Raising a lower bound a few operators at a time: one C=S bond and one C–H σ bond of the cation CC=[SH+]

The cation C₂H₅S⁺ (SMILES CC=[SH+], with its heavy atoms numbered from the left). Bond lengths in Å: C2–S 1.64; C2–H7 1.09. We keep 6 electrons in 6 delocalized RHF/cc-pVDZ orbitals, named by their main parts, and freeze the other 26. Filled in the mean field: 1 = σ(C2–S) + σ(C2–H7), 2 = σ(C2–S) − σ(C2–H7), 3 = π(C2–S). Empty: 4 = π*(C2–S), 5 = σ*(C2–S), 6 = σ*(C2–H7).

Let a_p and b_p remove an up and a down electron from orbital p, and E_pq = a_p†a_q + b_p†b_q. Then H = Σ h_pq E_pq + ½ Σ (pq|rs) (E_pq E_rs − δ_qr E_ps) is defined by these rounded integrals, with h_pq = h_qp and (pq|rs) = (qp|rs) = (rs|pq). Any others are set to zero. That can drop small repulsion integrals, apart from their mean field, which we add to h. With that and the rounding, this H is only a model of the active space. Energies are in millihartree.
h11 = −3507, h22 = −3051, h33 = −2536, h44 = −2543, h55 = −2384, h66 = −2137, h12 = −81, h15 = −247, h16 = −139, h25 = −3, h26 = 228, h34 = −221, h56 = 19
(11|11) = 627, (11|22) = 516, (11|33) = 412, (11|44) = 474, (11|55) = 529, (11|66) = 473, (22|22) = 576, (22|33) = 333, (22|44) = 448, (22|55) = 431, (22|66) = 568, (33|33) = 426, (33|44) = 367, (33|55) = 409, (33|66) = 290, (44|44) = 500, (44|55) = 438, (44|66) = 436, (55|55) = 508, (55|66) = 395, (66|66) = 626
(12|12) = 119, (13|13) = 41, (14|14) = 40, (15|15) = 102, (16|16) = 40, (23|23) = 13, (24|24) = 20, (25|25) = 43, (26|26) = 128, (34|34) = 87, (35|35) = 24, (45|45) = 33, (46|46) = 20, (56|56) = 31
(11|12) = 38, (11|15) = 91, (11|16) = 42, (11|26) = −64, (11|34) = 62, (22|12) = −66, (22|15) = 71, (22|16) = 8, (22|25) = 42, (22|26) = −29, (22|34) = 80, (22|56) = 20, (33|12) = 62, (33|15) = −9, (33|16) = 24, (33|25) = −34, (33|26) = −36, (33|34) = −36, (33|56) = −21, (44|15) = 88, (44|16) = 39, (44|25) = 24, (44|26) = −94, (44|34) = 83, (44|56) = −9, (55|12) = 59, (55|15) = 57, (55|16) = 36, (55|25) = −9, (55|26) = −70, (55|34) = 23, (55|56) = −19, (66|12) = −104, (66|15) = 85, (66|16) = −8, (66|25) = 62, (66|34) = 94, (66|56) = 39
(12|15) = −19, (12|25) = −23, (12|26) = −33, (12|34) = −31, (12|56) = −42, (13|14) = 26, (13|23) = 15, (13|24) = −9, (13|35) = −9, (13|45) = 30, (13|46) = 8, (14|24) = −11, (14|35) = 15, (14|45) = 28, (14|46) = 17, (15|16) = 17, (15|25) = 38, (15|26) = −49, (15|34) = 68, (15|56) = 10, (16|25) = −17, (16|26) = −48, (23|35) = −10, (23|45) = 9, (24|46) = −16, (25|34) = 38, (26|34) = −34, (26|56) = 34, (34|56) = 9, (36|46) = 8, (45|46) = 8

E₀ is the lowest energy of this finite-basis H for 6 electrons with total spin 0. ⟨H⟩ is linear in the moments γ_pq = ⟨E_pq⟩ and Γ(pq|rs) = ⟨E_pq E_rs⟩ − δ_qr γ_ps, the spin-free one- and two-electron reduced density matrices (RDMs). As H is real, we can take the state to be real, with γ_pq = γ_qp and Γ(pq|rs) = Γ(rs|pq) = Γ(qp|sr). Minimizing ⟨H⟩ over all values of the moments that meet a chosen set of necessary conditions is a semidefinite program, and gives a lower bound (the variational 2-RDM method, or bootstrap).

Our operators are the excitations E_pq, the triplet excitations M_pq = √6 b_p†a_q, the singlet pairs S_pq = b_q a_p + b_p a_q, the triplet pairs T_pq = √6 a_q a_p, the hole pairs S† and T†, and c_p = √2 a_p and c†. The square roots only clear fractions. Averaging a state over all directions of its spin leaves γ and Γ unchanged, so we always do so, for trial states too. Then γ and Γ determine the averages of our operators' products. Normal ordering gives
⟨E_pq†E_rs⟩ = δ_pr γ_qs + Γ(qp|rs)
⟨M_pq†M_rs⟩ = 3δ_pr γ_qs − Γ(qp|rs) − 2Γ(qs|rp)
⟨S_pq†S_rs⟩ = Γ(pr|qs) + Γ(ps|qr)
⟨T_pq†T_rs⟩ = Γ(pr|qs) − Γ(ps|qr)
For holes, add 2δ_pq w_rs + 2δ_rs w_pq − δ_ps w_rq − δ_rq w_ps to each Γ(pq|rs), where w = δ − γ.

The N-representability conditions that we impose are:
- Sum rules, two for the number of electrons and one for the total spin: Σ γ_pp = 6, Σ_r Γ(pq|rr) = 5γ_pq and Σ_r Γ(pr|rq) = −γ_pq.
- Box bounds: 0 ≤ γ_pp ≤ 2, 0 ≤ Γ(pp|qq) ≤ 4, and any other γ is within ±1 and Γ within ±2.
- ⟨A†A⟩ ≥ 0 for each single operator A above.
- The square O†O has ⟨O†O⟩ ≥ 0 for every real combination O of the operators in a chosen basis, so that their moment matrix ⟨A†B⟩ is positive semidefinite. It has a block for each type of operator, and the constant 1 counts as type E. Complete blocks give the P (S, T), Q (S†, T†) and G (E, M) conditions.

This H is small enough to diagonalize, so we do that first. To make a trial state, we take the main kets of the exact lowest state, and optimize and round their amplitudes. This trial state, which we don't normalize, gives an upper bound. In its kets, pq creates the singlet pair a_p†b_q† + a_q†b_p†, and pp creates a_p†b_p†.
ψ = 500|11 22 33⟩ − 58|11 22 44⟩ − 37|11 33 66⟩ + 28|11 22 34⟩ − 23|22 33 55⟩ − 15|11 25 34⟩ − 15|15 22 34⟩ − 13|12 33 66⟩ − 12|11 33 55⟩ − 11|22 33 44⟩ − 10|11 22 55⟩ + 10|11 26 34⟩ + 10|12 33 55⟩ + 9|13 22 45⟩ − 8|22 33 66⟩ − 7|11 33 44⟩ − 6|12 33 56⟩ + 5|15 22 44⟩ + 5|15 26 33⟩ + 5|22 44 55⟩ + 4|11 25 44⟩ + 4|11 44 66⟩ − 4|12 33 44⟩ − 4|15 22 33⟩ − 4|22 33 56⟩ − 3|11 26 44⟩ + 3|33 55 66⟩ − 2|15 26 44⟩ + 2|15 34 66⟩ − |26 34 55⟩
Its energy is U ≈ −11913.613, and its correlation energy, counted from its first ket, is 53. The orbitals hold 1.98, 1.98, 1.95, 0.05, 0.02 and 0.02 electrons. By the gap we mean U minus the lower bound, and by a gain or loss a rise or fall of the lower bound. We also solve with complete blocks beforehand, and use that bound and E₀ to judge our progress and decide when to stop.

We start with the operators that act only within orbitals {1, 5}, {2, 6} or {3, 4}:
Complete blocks: c, c†
Block E: 1, E11, E15, E22, E26, E33, E34, E43, E44, E51, E55, E62, E66
Block M: M11, M15, M22, M26, M33, M34, M43, M44, M51, M55, M62, M66
Block S: S11, S15, S22, S26, S33, S34, S44, S55, S66
Block S†: S11†, S15†, S22†, S26†, S33†, S34†, S44†, S55†, S66†
Block T: T15, T26, T34
Block T†: T15†, T26†, T34†
The bound is then −17640.

At each step we look for single operators or small groups that would rule out the current minimizer, and shortlist them, mainly by cheap estimates that use ψ. We try each candidate by solving again, and keep the one that raises the bound most per operator. Those that we show or work through are picked afterwards: the winner, and a sample that favours large gains and violations. Choices are made before rounding, and ties or very near ties are broken arbitrarily. Gains, losses and computed bounds follow from the rounded gaps, so a very small gain or loss shows as zero. Moments, matrix entries, weights and other diagnostics are each rounded from unrounded values, so they can disagree in the last digits, or show as zero when small. Numbers are computed in floating point unless they are called proved. Proved bounds are rounded outwards, and the windows between them come from the printed numbers, as do percentages. By the minimizer we mean the optimal moments, taken near their analytic centre if they aren't unique.

The dual solution is a certificate: it writes ⟨H⟩ as the bound plus nonnegative terms, such as weighted squares. A term's slack is its value in ψ, so the slacks add up to the gap and show where the bound, or ψ, falls short. In a tight certificate, an operator's square can therefore have a large weight only if the operator nearly annihilates ψ. A certificate's split into squares isn't unique, so squares that we quote in different places can come from different splits.

Step 1. The gap is 5726. We try 31 candidates, and show 10.
Terms with most slack, taking at most one from each block: 240(2 − Γ(12|66)) has 478; 162(2 − Γ(12|22)) has 325.
(a) The minimizer has Γ(12|15) = 2 (0.00 in ψ; coefficient −38 in ⟨H⟩, counting every term with this moment) and Γ(12|26) = 2 (0.00 in ψ; coefficient −66 in ⟨H⟩). For A = E21, B = E15 and C = E26,
⟨A†A⟩ = γ11 + Γ(12|21) = 0.00
⟨A†B⟩ = Γ(12|15) = 2, ⟨B†B⟩ = γ55 + Γ(15|51) = 0.03
⟨A†C⟩ = γ16 + Γ(12|26) = 2, ⟨B†C⟩ = Γ(15|62) = −0.02, ⟨C†C⟩ = γ66 + Γ(26|62) = 0.02
So O = A − 0.7B − 0.7C has ⟨O†O⟩ = −5.6, against 0.03 in ψ.
Adding E21 would constrain Γ(12|66), Γ(12|22), Γ(12|33), Γ(12|55) and 8 more, whose box-bound terms have slack 478 + 325 + 184 + 171 + 829 = 1987. It gains 1990.
(b) The minimizer has Γ(12|26) = 2 (0.00 in ψ; coefficient −66 in ⟨H⟩) and Γ(16|22) = 2 (0.00 in ψ; coefficient 16 in ⟨H⟩). For A = S12† and B = S26†,
⟨A†A⟩ = 2 − γ11 − γ22 + Γ(11|22) + Γ(12|21) = 0.02
⟨A†B⟩ = −γ16 + Γ(12|26) + Γ(16|22) = 4, ⟨B†B⟩ = 2 − γ22 − γ66 + Γ(22|66) + Γ(26|62) = 0.00
So O = A − B has ⟨O†O⟩ = −8.0, against 0.02 in ψ.
Adding S12† would constrain Γ(12|22), Γ(16|26), Γ(15|25), Γ(12|26) and 6 more, whose box-bound terms have slack 325 + 187 + 149 + 146 + 384 = 1191. It gains 1177.
(c) The minimizer has Γ(11|12) = −2 (0.00 in ψ; coefficient 76 in ⟨H⟩) and Γ(15|52) = −2 (0.01 in ψ; coefficient 76 in ⟨H⟩). For A = M21, B = M11 and C = M55,
⟨A†A⟩ = 3γ11 − 2Γ(11|22) − Γ(12|21) = 0.01
⟨A†B⟩ = −3Γ(11|12) = 6, ⟨B†B⟩ = 3γ11 − 3Γ(11|11) = 0.00
⟨A†C⟩ = −Γ(12|55) − 2Γ(15|52) = 6, ⟨B†C⟩ = −Γ(11|55) − 2Γ(15|51) = 0.00, ⟨C†C⟩ = 3γ55 − 3Γ(55|55) = 0.00
So O = A − 0.7B − 0.7C has ⟨O†O⟩ = −17, against 0.1 in ψ.
Adding M21 would constrain Γ(12|66), Γ(12|22), Γ(16|62), Γ(12|33) and 14 more, whose box-bound terms have slack 478 + 325 + 189 + 184 + 1379 = 2555. It gains 1549.
Gains from other candidates: M12 → 1568; M12, M21 and M25 → 2485; M16 → 1602; M61 → 855; S12 → 955; S16 → 1005; S25† → 823.
We keep E21, which moves an electron from σ(C2–S) + σ(C2–H7) to σ(C2–S) − σ(C2–H7). Since E21 puts an electron into the nearly full σ(C2–S) − σ(C2–H7), it nearly annihilates ψ, and its square averages to only 0.024 there. The new certificate has E21 in the square of E21 − 0.44 E66 + 0.11 E33 + 0.5 + …, with weight 301, and its cross terms with E21 supply 69 of the coefficient 124 of Γ(12|33) in ⟨H⟩.

Step 2. The gap is 3736. We try 29 candidates, and show 9.
Terms with most slack: 123(2 + Γ(25|66)) has 246; 117(2 − Γ(16|62)) has 234.
(a) The minimizer has Γ(25|66) = −2 (0.00 in ψ; coefficient 124 in ⟨H⟩) and Γ(25|55) = 2 (0.00 in ψ; coefficient −18 in ⟨H⟩). For A = E52, B = E55 and C = E66,
⟨A†A⟩ = γ22 + Γ(25|52) = 1.92
⟨A†B⟩ = γ25 + Γ(25|55) = 2, ⟨B†B⟩ = γ55 + Γ(55|55) = 0.07
⟨A†C⟩ = Γ(25|66) = −2, ⟨B†C⟩ = Γ(55|66) = 0.02, ⟨C†C⟩ = γ66 + Γ(66|66) = 0.07
So O = A − B + C has ⟨O†O⟩ = −6.0, against 2.0 in ψ.
Adding E52 would constrain Γ(25|66), Γ(22|25), Γ(25|43), Γ(15|25) and 6 more, whose box-bound terms have slack 246 + 165 + 153 + 149 + 544 = 1257. It gains 1136.
(b) The minimizer has Γ(55|56) = 2 (0.00 in ψ; coefficient −38 in ⟨H⟩), γ55 = 0.04, γ56 = 0, γ66 = 0.04, Γ(55|55) = 0.03, Γ(55|66) = 0.02 and Γ(56|65) = −0.01. For O = M55 + M56,
⟨O†O⟩ = [3γ55 − 3Γ(55|55)] + [3γ66 − 2Γ(55|66) − Γ(56|65)] + 2[3γ56 − 3Γ(55|56)] = 0.03 + 0.09 − 12.00 = −11.88, against 0.1 in ψ.
Adding M56 would constrain Γ(25|66), Γ(56|66), Γ(26|65), Γ(26|56) and 13 more, whose box-bound terms have slack 246 + 148 + 136 + 136 + 544 = 1210. It gains 899.
(c) The minimizer has Γ(25|66) = −2 (0.00 in ψ; coefficient 124 in ⟨H⟩), Γ(25|55) = 2 (0.00 in ψ; coefficient −18 in ⟨H⟩), Γ(25|52) = −0.04 and Γ(66|66) = 0.03. For O = E25 − 0.7 E55 + 0.7 E66,
⟨O†O⟩ = [γ55 + Γ(25|52)] + 0.49[γ55 + Γ(55|55)] + 0.49[γ66 + Γ(66|66)] − 1.4Γ(25|55) + 1.4Γ(25|66) − 0.98Γ(55|66) = 0.00 + 0.03 + 0.03 − 2.80 − 2.80 − 0.02 = −5.56, against 0.04 in ψ.
Adding E25 would constrain Γ(25|66), Γ(22|25), Γ(25|43), Γ(15|25) and 6 more, whose box-bound terms have slack 246 + 165 + 153 + 149 + 544 = 1257. It gains 1346.
Gains from other candidates: M25 → 855; M32 and M45 → 142; M65 → 779; S56 → 674; S25† → 529; S56† → 530.
We keep E25, which moves an electron from σ*(C2–S) to σ(C2–S) − σ(C2–H7). Since E25 takes an electron from the nearly empty σ*(C2–S), it nearly annihilates ψ, and its square averages to only 0.0092 there. The new certificate has E25 in the square of E25 − 0.51 E21 + 0.32 E66 + 0.26 E15 + …, with weight 192, and its cross terms with E25 supply all of the coefficient 124 of Γ(25|66) in ⟨H⟩.

In tables, O combines the new operators, and perhaps some already in the basis, so that its square has a negative average at the minimizer.

Step 3. The gap is 2390. We try 30 candidates, and show 7.
Slack in each block or other part of the certificate, leaving out any that rounds to zero: box bounds 2323, E 41, M 10, S 3, S† 6, T 1, c† 6.
Terms with most slack: 96(2 − Γ(16|26)) has 187; 84(2 − Γ(16|66)) has 168; 74(2 − Γ(16|62)) has 148.
The off-diagonal moments that lower the minimizer's energy most, relative to ψ, are Γ(16|62) = 2 (0.00 in ψ; coefficient −96 in ⟨H⟩), Γ(16|26) = 2 (0.05 in ψ; coefficient −96 in ⟨H⟩), Γ(11|16) = −2 (0.00 in ψ; coefficient 84 in ⟨H⟩) and Γ(56|66) = −2 (0.00 in ψ; coefficient 78 in ⟨H⟩).
The minimizer has Γ(16|44) = −2 (0.00 in ψ; coefficient 78 in ⟨H⟩), Γ(14|46) = −2 (0.00 in ψ; coefficient 34 in ⟨H⟩), γ44 = 0.08, Γ(11|44) = 0.14, Γ(14|41) = −0.07, Γ(44|66) = 0.00 and Γ(46|64) = 0.00. For O = M14 − M64,
⟨O†O⟩ = [3γ44 − 2Γ(11|44) − Γ(14|41)] + [3γ44 − 2Γ(44|66) − Γ(46|64)] + 2[Γ(14|46) + 2Γ(16|44)] = 0.03 + 0.24 − 12.00 = −11.73, against 0.2 in ψ.
Adding M14 and M64 would constrain Γ(16|44) and Γ(14|46), whose box-bound terms have slack 60 + 28 = 88. They gain 87, though neither helps alone.
Other candidates:
add | O | ⟨O†O⟩ | in ψ | gain
E56 | E56 + 0.7 E15 + 0.7 E26 | −5.6 | 0.02 | 802
E61 | E61 + 0.8 E15 − 0.8 E26 + 0.7 E44 | −7.1 | 1.9 | 683
M16 | M16 − 0.7 M44 + 0.7 M66 | −17 | <0.1 | 844
M56 | M56 − M66 | −12 | 0.1 | 763
S12 | S12 − 0.8 S44 − 0.8 S66 | −11 | 1.8 | 343
S16† | S15† + S16† | −8.0 | 0.03 | 528
We keep M16, which moves an electron from σ*(C2–H7) to σ(C2–S) + σ(C2–H7) and flips its spin. The new certificate has M16 in the square of M16 + 0.26 M26 − 0.15 M44 + 0.11 M62 + …, with weight 144, and its cross terms with M16 supply all of the coefficient −96 of Γ(16|26) in ⟨H⟩.

Step 4. The gap is 1546. We try 30 candidates, and show 10.
Slack by part: box bounds 1438, single operators 3, E 55, M 28, S 3, S† 12, T† 1, c 1, c† 5.
Off the diagonal, the energy is lowered most by Γ(56|66) = −2 (0.00 in ψ; coefficient 78 in ⟨H⟩), Γ(16|55) = −2 (0.00 in ψ; coefficient 72 in ⟨H⟩), Γ(26|65) = −2 (0.00 in ψ; coefficient 68 in ⟨H⟩) and Γ(26|56) = −2 (0.00 in ψ; coefficient 68 in ⟨H⟩).
The minimizer has Γ(34|56) = −2 (0.00 in ψ; coefficient 18 in ⟨H⟩), Γ(26|56) = −2 (0.00 in ψ; coefficient 68 in ⟨H⟩), γ44 = 0.08, γ55 = 0.10, γ66 = 0.09, Γ(26|43) = −0.07, Γ(26|62) = 0.00, Γ(34|43) = 0.01 and Γ(56|65) = −0.08. For O = E65 + 0.7 E26 + 0.7 E34,
⟨O†O⟩ = [γ55 + Γ(56|65)] + 0.49[γ66 + Γ(26|62)] + 0.49[γ44 + Γ(34|43)] + 1.4Γ(26|56) + 1.4Γ(34|56) + 0.98Γ(26|43) = 0.02 + 0.04 + 0.04 − 2.80 − 2.80 − 0.07 = −5.57, against 0.04 in ψ.
Adding E65 would constrain Γ(56|66), Γ(26|65), Γ(26|56), Γ(22|56) and 5 more, whose box-bound terms have slack 160 + 136 + 136 + 116 + 232 = 780. It gains 797.
Other candidates:
add | O | ⟨O†O⟩ | in ψ | gain
E31, E32 | E31 + E32 | −4.0 | 0.09 | 104
E31, E32, E35 | E32 + 0.7 E31 − 0.7 E35 | −5.7 | 0.08 | 145
E56 | E56 − 0.7 E55 + 0.7 E66 | −5.7 | 0.05 | 785
M52 | M33 − M66 + 0.9 M52 | −10 | 4.8 | 184
M56 | M56 − M66 | −12 | 0.1 | 712
M65 | M65 − M66 | −12 | 0.1 | 612
S16 | S16 + S55 | −7.8 | 0.03 | 167
S56 | S56 + 0.7 S44 − 0.7 S55 | −11 | <0.1 | 404
S56† | S56† + 0.6 S44† + 0.6 S66† | −5.2 | 4.8 | 285
We keep E65, which moves an electron from σ*(C2–S) to σ*(C2–H7).

Step 5. The gap is 749. We try 30 candidates, and show 7.
Terms with most slack: 52(2 + Γ(13|32)) has 104; 34(2 + Γ(14|64)) has 68; 30(2 + Γ(13|23)) has 60.
Off the diagonal, the energy is lowered most by Γ(16|44) = −2 (0.00 in ψ; coefficient 78 in ⟨H⟩), Γ(14|64) = −2 (0.00 in ψ; coefficient 34 in ⟨H⟩), Γ(13|32) = −2 (0.00 in ψ; coefficient 30 in ⟨H⟩) and Γ(13|23) = −2 (0.00 in ψ; coefficient 30 in ⟨H⟩).
The minimizer has Γ(23|35) = 2 (0.00 in ψ; coefficient −20 in ⟨H⟩), γ33 = 1.95, γ55 = 0.16, Γ(22|55) = 0.12, Γ(25|33) = 0.69, Γ(25|52) = 0.10 and Γ(33|33) = 1.94. For O = M25 + M33,
⟨O†O⟩ = [3γ55 − 2Γ(22|55) − Γ(25|52)] + [3γ33 − 3Γ(33|33)] − 2[2Γ(23|35) + Γ(25|33)] = 0.14 + 0.03 − 9.38 = −9.21, against 0.06 in ψ.
Adding M25 would constrain Γ(23|35) and Γ(23|45), whose box-bound terms have slack 40 + 36 = 76. It gains 95.
Other candidates:
add | O | ⟨O†O⟩ | in ψ | gain
E12 | E12 − E15 | −0.41 | 0.040 | 31
M12 | M12 − M33 | −8.2 | 0.10 | 167
M21 | M21 − M33 | −7.9 | 0.11 | 159
S56 | S44 + S56 | −7.9 | 0.06 | 51
S12† | S12† + S33† | −7.9 | 0.06 | 124
S56† | S56† + 0.8 S44† | −2.1 | 4.4 | 29
We keep M12, which moves an electron from σ(C2–S) − σ(C2–H7) to σ(C2–S) + σ(C2–H7) and flips its spin. The new certificate has M12 in the square of M11 + 0.81 M33 − 0.62 M12 − 0.08 M34 + …, with weight 93, and its cross terms with M12 supply all of the coefficient −18 of Γ(13|42) in ⟨H⟩.

Step 6. The gap is 582. We try 31 candidates, and show 13.
Slack by part: box bounds 498, E 57, M 18, S 3, S† 5, T† 1.
(a) The minimizer has Γ(23|35) = 2 (0.00 in ψ; coefficient −20 in ⟨H⟩), γ33 = 1.94, γ55 = 0.13, Γ(22|55) = 0.14, Γ(25|33) = 0.55, Γ(25|52) = 0.06 and Γ(33|33) = 1.92. For O = M25 + M33,
⟨O†O⟩ = [3γ55 − 2Γ(22|55) − Γ(25|52)] + [3γ33 − 3Γ(33|33)] − 2[2Γ(23|35) + Γ(25|33)] = 0.05 + 0.06 − 9.10 = −8.99, against 0.06 in ψ.
Adding M25 would constrain Γ(23|35) and Γ(23|45), whose box-bound terms have slack 40 + 36 = 76. It gains 106.
(b) The minimizer has Γ(13|23) = −2 (0.00 in ψ; coefficient 30 in ⟨H⟩), γ11 = 1.96, γ22 = 1.89, Γ(11|22) = 3.72 and Γ(12|21) = −1.85. For O = S12† + S33†,
⟨O†O⟩ = [2 − γ11 − γ22 + Γ(11|22) + Γ(12|21)] + [4 − 4γ33 + 2Γ(33|33)] + 4Γ(13|23) = 0.02 + 0.08 − 8.00 = −7.90, against 0.06 in ψ.
Adding S12† would constrain Γ(13|23), Γ(14|24) and Γ(13|24), whose box-bound terms have slack 60 + 44 + 36 = 140. It gains 114.
(c) The minimizer has Γ(45|46) = −2 (0.00 in ψ; coefficient 16 in ⟨H⟩), Γ(44|44) = 0.05, Γ(55|66) = 0.03 and Γ(56|65) = −0.01. For O = S44 + S56,
⟨O†O⟩ = 2Γ(44|44) + [Γ(55|66) + Γ(56|65)] + 4Γ(45|46) = 0.10 + 0.02 − 8.00 = −7.88, against 0.06 in ψ.
Adding S56 would constrain Γ(45|46), whose box-bound term has slack 32. It gains 61.
Gains from other candidates: E14 and E46 → 67; E16 → 47; E56 → 31; M56 → 63; S16† → 68; S25† → 42; S56† → 36; T16 → 0; T12† → 3; T25† → 1.
We keep S12†, which puts a singlet pair into σ(C2–S) + σ(C2–H7) and σ(C2–S) − σ(C2–H7).

Step 7. The gap is 468. We try 29 candidates, and show 10.
(a) The minimizer has Γ(14|23) = −2 (0.00 in ψ; coefficient 0 in ⟨H⟩) and Γ(13|24) = 1.99 (0.00 in ψ; coefficient −18 in ⟨H⟩). For A = T12† and B = T34†,
⟨A†A⟩ = 6 − 3γ11 − 3γ22 + Γ(11|22) − Γ(12|21) = 0.04
⟨A†B⟩ = Γ(13|24) − Γ(14|23) = 3.99, ⟨B†B⟩ = 6 − 3γ33 − 3γ44 + Γ(33|44) − Γ(34|43) = 0
So O = A − B has ⟨O†O⟩ = −7.9, against 0.01 in ψ.
Adding T12† would constrain Γ(14|23), whose box-bound term has slack 36. It gains 36.
(b) The minimizer has Γ(23|35) = 2 (0.00 in ψ; coefficient −20 in ⟨H⟩), γ33 = 1.95, γ55 = 0.10, Γ(22|55) = 0.09, Γ(25|33) = 0.46, Γ(25|52) = 0.01 and Γ(33|33) = 1.93. For O = M25 + M33,
⟨O†O⟩ = [3γ55 − 2Γ(22|55) − Γ(25|52)] + [3γ33 − 3Γ(33|33)] − 2[2Γ(23|35) + Γ(25|33)] = 0.11 + 0.06 − 8.92 = −8.75, against 0.06 in ψ.
Adding M25 would constrain Γ(23|35) and Γ(23|45), whose box-bound terms have slack 40 + 36 = 76. It gains 101.
(c) The minimizer has Γ(35|63) = 2 (0.00 in ψ; coefficient 0 in ⟨H⟩), γ66 = 0.03, Γ(33|56) = 0.07, Γ(55|66) = 0.02 and Γ(56|65) = 0.01. For O = M33 + M56,
⟨O†O⟩ = [3γ33 − 3Γ(33|33)] + [3γ66 − 2Γ(55|66) − Γ(56|65)] − 2[Γ(33|56) + 2Γ(35|63)] = 0.06 + 0.04 − 8.14 = −8.04, against 0.10 in ψ.
Adding M56 would constrain Γ(35|63), whose box-bound term has slack 32. It gains 61.
Gains from other candidates: E16 → 47; M14 and M46 → 68; M65 → 39; S56 → 57; S16† → 72; S25† → 44; S56† → 39.
We keep M25, which moves an electron from σ*(C2–S) to σ(C2–S) − σ(C2–H7) and flips its spin.

Step 8. The gap is 367. We try 30 candidates, and show 11.
Terms with most slack: 34(2 + Γ(14|64)) has 68; 20(2 − Γ(23|53)) has 40; 18(2 + Γ(14|23)) has 36.
(a) The minimizer has Γ(14|64) = −2 (0.00 in ψ; coefficient 34 in ⟨H⟩), Γ(11|66) = 0.02, Γ(16|61) = −0.02 and Γ(44|44) = 0.05. For O = S16 + S44,
⟨O†O⟩ = [Γ(11|66) + Γ(16|61)] + 2Γ(44|44) + 4Γ(14|64) = 0.00 + 0.10 − 8.00 = −7.90, against 0.07 in ψ.
Adding S16 would constrain Γ(14|64) and Γ(13|64), whose box-bound terms have slack 68 + 32 = 100. It gains 73.
(b) The minimizer has Γ(14|23) = −2 (0.00 in ψ; coefficient 0 in ⟨H⟩) and Γ(13|24) = 1.99 (0.00 in ψ; coefficient −18 in ⟨H⟩). For A = T12† and B = T34†,
⟨A†A⟩ = 6 − 3γ11 − 3γ22 + Γ(11|22) − Γ(12|21) = 0.06
⟨A†B⟩ = Γ(13|24) − Γ(14|23) = 3.99, ⟨B†B⟩ = 6 − 3γ33 − 3γ44 + Γ(33|44) − Γ(34|43) = 0
So O = A − B has ⟨O†O⟩ = −7.9, against 0.01 in ψ.
Adding T12† would constrain Γ(14|23), whose box-bound term has slack 36. It gains 36.
Gains from other candidates: E16 → 45; E56 → 6; E61 → 32; M14 and M46 → 68; M56 → 39; M65 → 36; S16† → 72; T16 → 2; T25† → 1.
We keep S16, which takes a singlet pair from σ(C2–S) + σ(C2–H7) and σ*(C2–H7).

Step 9. The gap is 293.9. We try 30 candidates, and show 12.
(a) The minimizer has Γ(14|23) = −2 (0.00 in ψ; coefficient 0 in ⟨H⟩), γ22 = 1.94, γ44 = 0.07, Γ(14|41) = −0.05 and Γ(23|32) = −1.91. For O = E14 + E32,
⟨O†O⟩ = [γ44 + Γ(14|41)] + [γ22 + Γ(23|32)] + 2Γ(14|23) = 0.02 + 0.03 − 4.00 = −3.95, against 0.04 in ψ.
Adding E14 and E32 would constrain Γ(14|23), whose box-bound term has slack 36. They gain 35.5, though neither helps alone.
(b) The minimizer has Γ(16|43) = 2 (0.00 in ψ; coefficient 0 in ⟨H⟩), γ66 = 0.03, Γ(16|61) = −0.02 and Γ(34|43) = 0.01. For O = E16 − E34,
⟨O†O⟩ = [γ66 + Γ(16|61)] + [γ44 + Γ(34|43)] − 2Γ(16|43) = 0.01 + 0.08 − 4.00 = −3.91, against 0.06 in ψ.
Adding E16 would constrain Γ(16|44), Γ(16|43) and Γ(16|33), whose box-bound terms have slack 22 + 16 + 4 = 42. It gains 43.7.
Gains from other candidates: E61 → 30.9; M46 and M54 → 31.7; M56 → 35.8; M65 → 34.2; S25 → 39.2; S56 → 35.1; S25† → 40.6; T16 → 34.5; T25 → 3.5; T12† → 35.9.
We keep E16, which moves an electron from σ*(C2–H7) to σ(C2–S) + σ(C2–H7).

Step 10. The gap is 250.2. We try 30 candidates, and show 12.
(a) The minimizer has Γ(23|53) = 2 (0.00 in ψ; coefficient −20 in ⟨H⟩), γ22 = 1.94, γ33 = 1.94, γ55 = 0.05, Γ(22|55) = 0.03, Γ(25|52) = 0.00 and Γ(33|33) = 1.92. For O = S25† − S33†,
⟨O†O⟩ = [2 − γ22 − γ55 + Γ(22|55) + Γ(25|52)] + [4 − 4γ33 + 2Γ(33|33)] − 4Γ(23|53) = 0.04 + 0.08 − 8.00 = −7.88, against 0.08 in ψ.
Adding S25† would constrain Γ(23|53) and Γ(23|54), whose box-bound terms have slack 40 + 36 = 76. It gains 40.8.
(b) The minimizer has Γ(35|63) = 2 (0.00 in ψ; coefficient 0 in ⟨H⟩), γ66 = 0.03, Γ(33|56) = 0.04, Γ(55|66) = 0.04 and Γ(56|65) = −0.02. For O = M33 + M56,
⟨O†O⟩ = [3γ33 − 3Γ(33|33)] + [3γ66 − 2Γ(55|66) − Γ(56|65)] − 2[Γ(33|56) + 2Γ(35|63)] = 0.06 + 0.03 − 8.08 = −7.99, against 0.10 in ψ.
Adding M56 would constrain Γ(35|63), whose box-bound term has slack 32. It gains 34.4.
Gains from other candidates: E14 and E32 → 35.6; E23 and E45 → 35.4; M46 and M54 → 31.7; M65 → 32.9; S56 → 33.7; T12 → 32.2; T16 → 33.7; T25 → 2.1; T12† → 36.0; T16† → 34.2.
We keep S25†, which puts a singlet pair into σ(C2–S) − σ(C2–H7) and σ*(C2–S).

Step 11. The gap is 209.4. We try 27 candidates, and show 10.
Terms with most slack: 18(2 + Γ(14|23)) has 36; 18(2 + Γ(23|54)) has 36.
(a) The minimizer has Γ(45|46) = −2 (0.00 in ψ; coefficient 16 in ⟨H⟩), Γ(44|44) = 0.05, Γ(55|66) = 0.03 and Γ(56|65) = −0.02. For O = S44 + S56,
⟨O†O⟩ = 2Γ(44|44) + [Γ(55|66) + Γ(56|65)] + 4Γ(45|46) = 0.10 + 0.01 − 8.00 = −7.89, against 0.06 in ψ.
Adding S56 would constrain Γ(45|46), whose box-bound term has slack 32. It gains 34.2.
(b) The minimizer has Γ(23|54) = −2 (0.00 in ψ; coefficient 18 in ⟨H⟩), Γ(24|53) = 1.99 (0.00 in ψ; coefficient 0 in ⟨H⟩), Γ(22|55) = 0.03, Γ(25|52) = 0.00, Γ(33|44) = 0.02 and Γ(34|43) = 0.01. For O = T25 + T34,
⟨O†O⟩ = [Γ(22|55) − Γ(25|52)] + [Γ(33|44) − Γ(34|43)] + 2[Γ(23|54) − Γ(24|53)] = 0.03 + 0.01 − 7.98 = −7.94, against 0.05 in ψ.
Adding T25 would constrain Γ(23|54), whose box-bound term has slack 36. It gains 37.9.
Gains from other candidates: M56 → 34.3; M65 → 32.9; T12 → 32.2; T12, T16 and T25 → 106.3; T12† → 35.9; T12†, T16† and T25† → 107.1; T16† → 34.3; T25† → 37.7.
We keep T25, which takes a triplet pair from σ(C2–S) − σ(C2–H7) and σ*(C2–S).

Step 12. The gap is 171.5. We try 28 candidates, and show 6.
Off the diagonal, the energy is lowered most by Γ(13|24) = 1.99 (0.00 in ψ; coefficient −18 in ⟨H⟩), Γ(45|64) = −2 (0.00 in ψ; coefficient 16 in ⟨H⟩), Γ(45|46) = −2 (0.00 in ψ; coefficient 16 in ⟨H⟩) and Γ(13|64) = −2 (0.00 in ψ; coefficient 16 in ⟨H⟩).
add | O | ⟨O†O⟩ | in ψ | gain
E46, E54 | E46 + E54 | −4.0 | 0.06 | 31.7
M56 | M44 − M56 | −7.9 | 0.10 | 33.5
M65 | M44 − M65 | −7.8 | 0.11 | 32.3
S56 | S44 + S56 | −7.9 | 0.06 | 33.6
T12† | T12† − T34† | −7.9 | 0.01 | 35.9
T16† | T16† + T34† | −8.0 | 0.05 | 33.1
We keep T12†, which puts a triplet pair into σ(C2–S) + σ(C2–H7) and σ(C2–S) − σ(C2–H7). The new certificate has T12† in the square of T34† − 0.18 T15† − 0.09 T12† + …, with weight 49, and its cross terms with T12† supply −9.0 of the coefficient −18 of Γ(13|24) in ⟨H⟩.

Steps 13 to 22, showing only what we keep:
step | gap | add | O | ⟨O†O⟩ | in ψ | gain
13 | 135.6 | T16 | T16 + T34 | −8.0 | 0.05 | 35.0
14 | 100.6 | S56 | S44 + S56 | −7.9 | 0.06 | 32.9
15 | 67.7 | M56 | M44 − M56 | −7.8 | 0.10 | 32.2
16 | 35.5 | E52 | E25 + E34 + 0.2 E43 + 0.2 E52 − 0.1 E33 + 0.1 E51 | −0.063 | 0.048 | 7.1
17 | 28.35 | E12 | E12 − 0.8 E34 | −0.12 | 0.058 | 3.48
18 | 24.87 | E61 | E16 − 0.8 E26 + 0.1 E51 + 0.1 E61 − 0.1 E62 | −0.0075 | 0.020 | 3.20
19 | 21.67 | E56 | E56 + 0.7 E34 | −0.075 | 0.048 | 2.17
20 | 19.50 | M21 | M55 + 0.8 M12 + 0.8 M21 | −0.052 | 0.031 | 1.46
21 | 18.04 | S56† | S12† − 0.7 S11† − 0.1 S44† − 0.1 S56† − 0.05 S66† | −0.015 | 0.031 | 1.64
22 | 16.40 | S13, S45 | S45 + 0.2 S13 | −0.057 | 0.038 | 2.43

With 23 operators added, the bound is −11927.58 and the gap is 13.97. We stop here to keep the program small.

If a square averages to −v at the minimizer, forcing it up to zero should raise the bound by about kv²/2, where k is its stiffness. A new operator often gains more than that, since it allows other squares too. One extra solve gives the stiffness of every square: 1/k = gᵀ(∇²Φ)⁻¹g, where g is the gradient of that average with respect to the independent moments, and Φ = −μ Σ log det is the interior-point solver's barrier, summed over the blocks and scalar inequalities, at the central path's point with μ = gap/200. These estimates can be a poor guide, so we leave them out at steps where box bounds account for much of the gap.

To judge what completing one block would gain, we can add up kv²/2 over the negative eigenvectors that it would have at the last minimizer:
block | lowest eigenvalue | Σ kv²/2 | gain
E | −0.10 | 0.01 | 6.43
M | −0.18 | 0.59 | 3.10
S | −0.057 | 0.25 | 1.79
S† | −0.10 | 1.0 | 2.48
T | −0.070 | 0.08 | 0.98
T† | −0.041 | 0.59 | 1.40
Completing every block, which gives all of P, Q and G, would leave a gap of 5.52. Adding the T1 and T2 conditions as well, ⟨O†O + OO†⟩ ≥ 0 for every cubic O, would leave 0.895.

Call an orbital full if it holds over 1.5 electrons in ψ, empty if under 0.5, and otherwise half-full. This is what the bound loses when a whole class of operators is taken out of the basis, leaving aside the constant and any linear operators:
block | takes electrons from | puts them into | operators | loss
E | full | full | 5 | 570
E | empty | full | 5 | 822
E | full | empty | 5 | 515
E | empty | empty | 5 | 406
M | full | full | 5 | 246.8
M | empty | full | 5 | 343
M | full | empty | 3 | 2.90
M | empty | empty | 4 | 68.0
S | full, full | – | 4 | 5.05
S | empty, full | – | 4 | 108.3
S | empty, empty | – | 5 | 136.6
S† | – | full, full | 4 | 262.2
S† | – | empty, full | 4 | 120.1
S† | – | empty, empty | 4 | 51.7
T | empty, full | – | 5 | 69.2
T† | – | full, full | 1 | 35.8
T† | – | empty, full | 3 | 35.8

The sum-of-squares certificate for the conditions that we chose, rounded to rational numbers and verified in exact arithmetic, proves E₀ ≥ −11927.58. These are some of its main squares:
weight | operator | slack
326 | E26 − 0.32 E16 − 0.23 E15 − 0.26 + … | 0.6
236 | E15 + 0.69 E25 + 0.29 E66 − 0.21 E55 + … | 0.9
179 | S12† − 0.27 S22† − 0.16 S11† − 0.1 S25† + … | 0.5
117 | E34 − 0.39 E33 + 0.2 E66 + 0.34 + … | 0.8
106 | E44 + 0.73 E33 + 0.63 E66 − 2.47 + … | 1.1
66 | S11† + 0.65 S22† + 0.24 S15† + 0.17 S34† + … | 0.8
The sum E33 + E44 counts the electrons in π(C2–S) and π*(C2–S) together, and that number fluctuates much less than its parts: its variance is 0.0046 in ψ, against 0.073 for E44 alone.

With the trial state, we have proved −11927.58 ≤ E₀ ≤ −11913.61, a window of 13.97, or 26% of ψ's correlation energy. Our earlier diagonalization gave E₀ ≈ −11914.39, so the lower bound is off by 13.19 and the upper by 0.78.